Is there a gap in a chain that penalizes one entangled pair state?

Each site of an infinite chain has the states |0⟩, |1⟩, |2⟩, and H = Σhᵢ, where hᵢ acts on 2 consecutive sites as P₁, the projector on
P₁: 3|00⟩ + |12⟩ − 2|21⟩
Bound Δ, the infimum of the positive spectrum over all finite defects and domain walls between zero-energy states.

All bounds are rounded outwards (lower ones down, upper ones up). The percentage width comes from the printed bounds.

The moves conserve the count N(1) − N(2). Up to period 3, the repeating patterns on which no term acts are 1, 2, 01, 02, 011 and 022.

Upper bounds. H maps a finite defect in such patterns only to other shapes and positions of it, and any positive level among these is at least Δ (z is the Bloch phase per step, tried at ±1). A search of hundreds of defects for low levels gave these examples:
- …111 2 111… and …111 00 111… form a closed class, which travels in steps of 1. On it 14H = [[5−2z−2z⁻¹,3−6z⁻¹], [3−6z,9]]. At z = 1 there is 1 zero mode, and the next level is 5/7.
- …0101 2 1010…, …1010 0 0101…, …1010 21 1010… and …0101 12 0101… form a closed class, which travels in steps of 2. On it 14H = [[5,3−6z⁻¹,−2,−2], [3−6z,18,−6,3z], [−2,−6,4,0], [−2,3z⁻¹,0,1]]. At z = −1 there are 2 zero modes, and the next level is 3/14.
- …0202 10 0202… reaches more than 1000 shapes. Keeping 3, 10, 40, 200, 1000 of them, always adding the narrowest neighbour (widths up to 3, 4, 7, 27, 127), and minimizing ⟨H²⟩/⟨H⟩, which ignores zero modes, gives Δ ≤ 0.925, 0.320, 0.204, 0.194, 0.194, the last at z = 1.

On 3 sites, h₁+h₂ splits the strings on which it acts into connected classes:
000 012 021 120 210: [[18,3,−6,3,−6], [3,1,−2,0,0], [−6,−2,4,0,0], [3,0,0,1,−2], [−6,0,0,−2,4]]/14, eigenvalues 0 (×3), 5/14, 23/14
001 100 112 121 211 (and 1 more with this spectrum): [[9,0,0,3,−6], [0,9,3,−6,0], [0,3,1,−2,0], [3,−6,−2,5,−2], [−6,0,0,−2,4]]/14, eigenvalues 0 (×3), 6/7, 8/7

A short certificate, checked exactly, is M = 0.5{h₁,h₂} + 0.5{h₂,h₃} + {h₁,h₃} + 0.233h₁ + 0.466h₂ + 0.233h₃ ≥ 0, with h² = h. The anticommutators have total weight 1 at each distance up to 2, as in H², and farther terms commute and have products ≥ 0. So the translates of M add up to at most H² − 0.068H, and Δ ≥ 0.068.

Lower bounds. Let εₘ be the least nonzero level of m consecutive terms with open ends. Terms more than 1 apart commute, so their products are ≥ 0, and ‖h‖ ≤ 1. Squaring the block and adding its translates, as Knabe did, then gives Δ ≥ (mεₘ − 1)/(m − 1). Gosset and Mozgunov's weights j(m + 1 − j) on the terms give (28/27)(ε₆ − 3/28) at m = 6. More flexibly, a semidefinite program makes Σᵢⱼhᵢhⱼ/(m − |i − j|) − γΣhᵢ/m + Y⊗1 − 1⊗Y ≥ 0 on the block, where Y acts on the excited states of m − 1 terms, within each class of strings that they connect. Over all translates Y cancels and only distant products are missing, so H² ≥ γH and Δ ≥ γ.
m | largest matrix | εₘ ≥ | in the class of | Knabe | Gosset–Mozgunov | unknowns in Y | γ | seconds
2 | 5 | 5/14 | 000 | none | none | 1 | fails (≈ −0.29) | <0.01
3 | 15 | 0.2764 | 0000 | none | none | 9 | 0.0854 | 0.02
4 | 29 | 0.2332 | 00000 | none | 0.0395 | 72 | 0.137 | 0.08
5 | 87 | 0.2095 | 000000 | 0.0118 | 0.0728 | 579 | 0.139 | 0.3
6 | 181 | 0.1930 | 0000000 | 0.0316 | 0.0890 | 4681 | 0.141 | 27

What mattered at m = 5. Each version of that inequality is limited by a worst block state (uncertified), whose products at distance 0, 1, … add up to about the best γ, in units of its energy. With Y = 0 it has 10, 27, 26, 27, 10% of its energy on successive terms, whereas Y forces equal shares.
version | products by distance | γ
Y = 0 | 1.0000, −1.0534, 0.0926, 0.0002, 0.0001 | 0.0395
no products beyond distance 1 | 1.000, −1.013 | none
full | 1.000, −0.934, 0.073, 0.0002, 0.0001 | 0.139

So 0.141 ≤ Δ ≤ 0.194, a width of 27% of the upper bound.